Two bosons and an impurity in a one-dimensional trap

Two identical bosons A of mass 2 and an atom B of mass 1 move on a continuous line, each in a harmonic trap with ħ = ω = 1. Pairs repel by gδ(x − x′), with g(AA) = 1 and g(AB) = 3. E is the third level of odd parity of the internal motion, without the centre of mass's ½.

Bounds are rounded outwards (lower ones down, upper ones up). Gaps come from the printed numbers.

In mass-scaled coordinates this is a plane oscillator, where a pair of reduced mass μ makes a δ line of strength γ = g√μ: 1√1 = 1.0000 for AA and 3√(2/3) = 2.4495 for AB. Each ordering fills a wedge of angle φ, with cos²φ = 1 × (2/3)/2² = 1/6 (65.905°) for AAB and cos²φ = (2/3) × (2/3)/1² = 4/9 (48.190°) for ABA. Free levels are 2, 4, 4, 6, 6, 6, 8, 8, …, and hard cores on all three pairs give 1 + 360°/65.905° in AAB, so 4 ≤ E ≤ 6.463.

In the free states with (3, 0) and (1, 2) quanta along and across AA, √π V = 1.0000 × [[1, 0], [0, 1/2]] + 2 × 2.4495 × [[0.1782, −0.1403], [−0.1403, 77/144]] ≈ [[1.873, −0.687], [−0.687, 3.120]], with eigenvalues 1.569 and 3.424, so first order estimates 4 + 3.424/√π = 5.932.

Weinstein weakens each line by letting it act on only n Hermite modes. With G their free resolvent, each negative eigenvalue of 1/γ + G(ε) is a level lifted above ε. Take ε = 4.55 and the mode x exp(−x²/2), which leaves 3.05 for the motion across. On one line G = Γ(−1.275)/2Γ(−0.775) = −0.3436. Between lines whose directions differ by θ, √π G = Σⱼ C(2j, j) 4⁻ʲ cos²ʲ⁻¹θ (cos²θ − 2j sin²θ)/(2j + 2 − ε):
AA and AB, θ = 65.905°: √(1/6) × [−1/2.55 + (3/4)/0.55 − (19/96)/1.45 − (145/3456)/3.45 − 0.00823/5.45 + …], so the whole series gives G = 0.1891
AB and the other AB, θ = 180° − 48.190°: −√(4/9) × [−1/2.55 + (1/3)/0.55 − (8/27)/1.45 − (130/729)/3.45 − (70/729)/5.45 + …], so G = 0.0266.
On AA and the normalized sum of the AB modes (whose coupling to AA gains √2), 1/γ + G = [[1.0000 − 0.3436, 0.2674], [0.2674, 0.4082 − 0.3436 + 0.0266]], with eigenvalues −0.015 and 0.763. Of three free levels under 4.55, two can stay, so E ≥ 4.55. At 4.6, [[0.710, 0.231], [0.231, 0.164]] lifts zero of three, too few.

Rayleigh–Ritz with polynomials in each wedge's polar coordinates gives upper bounds. Gaps are relative to the shift from 4, about 1.09.
n | trial functions | lower | upper | gap | time
1 | hard cores | 4.55 | 6.47 | 176% | 70 ms
2 | 12 | 5.07 | 5.50 | 39% | 80 ms
4 | 40 | 5.08593 | 5.08618 | 0.023% | 90 ms
8 | 84 | 5.0859762 | 5.0859778 | 0.00015% | 0.14 s
16 | 180 | 5.08597748 | 5.08597758 | 9.2×10⁻⁶% | 0.23 s
So 5.08597748 ≤ E ≤ 5.08597758. Eight modes give 4.745 without AA (whose trial ⟨V⟩ is 0.286) and 4.392 without AB (whose trial ⟨V⟩ is 0.315).

The same methods enclose the other low levels of this symmetry.
level | free | bounds (lower at n = 8) | all cores hard
lowest | 2 | [2.672544, 2.672561] | 1 + 180°/65.905° ≈ 3.731 in AAB
second | 4 | [4.597224, 4.597271] | 3 + 180°/65.905° ≈ 5.731 in AAB
fourth | 6 | [6.544626, 6.544720] | 5 + 180°/65.905° ≈ 7.731 in AAB
fifth | 6 | [7.001587, 7.001595] | 3 + 360°/65.905° ≈ 8.462 in AAB
sixth | 6 | [7.115909, 7.115911] | 1 + 360°/48.190° ≈ 8.470 in ABA

Scaling all couplings:
g(AA), g(AB) | lower at n = 16 | upper
0.1, 0.3 | 4.1804239 | 4.1804240
0.5, 1.5 | 4.7004215 | 4.7004216
2, 6 | 5.5085178 | 5.5085182
10, 30 | 6.2080606 | 6.2080608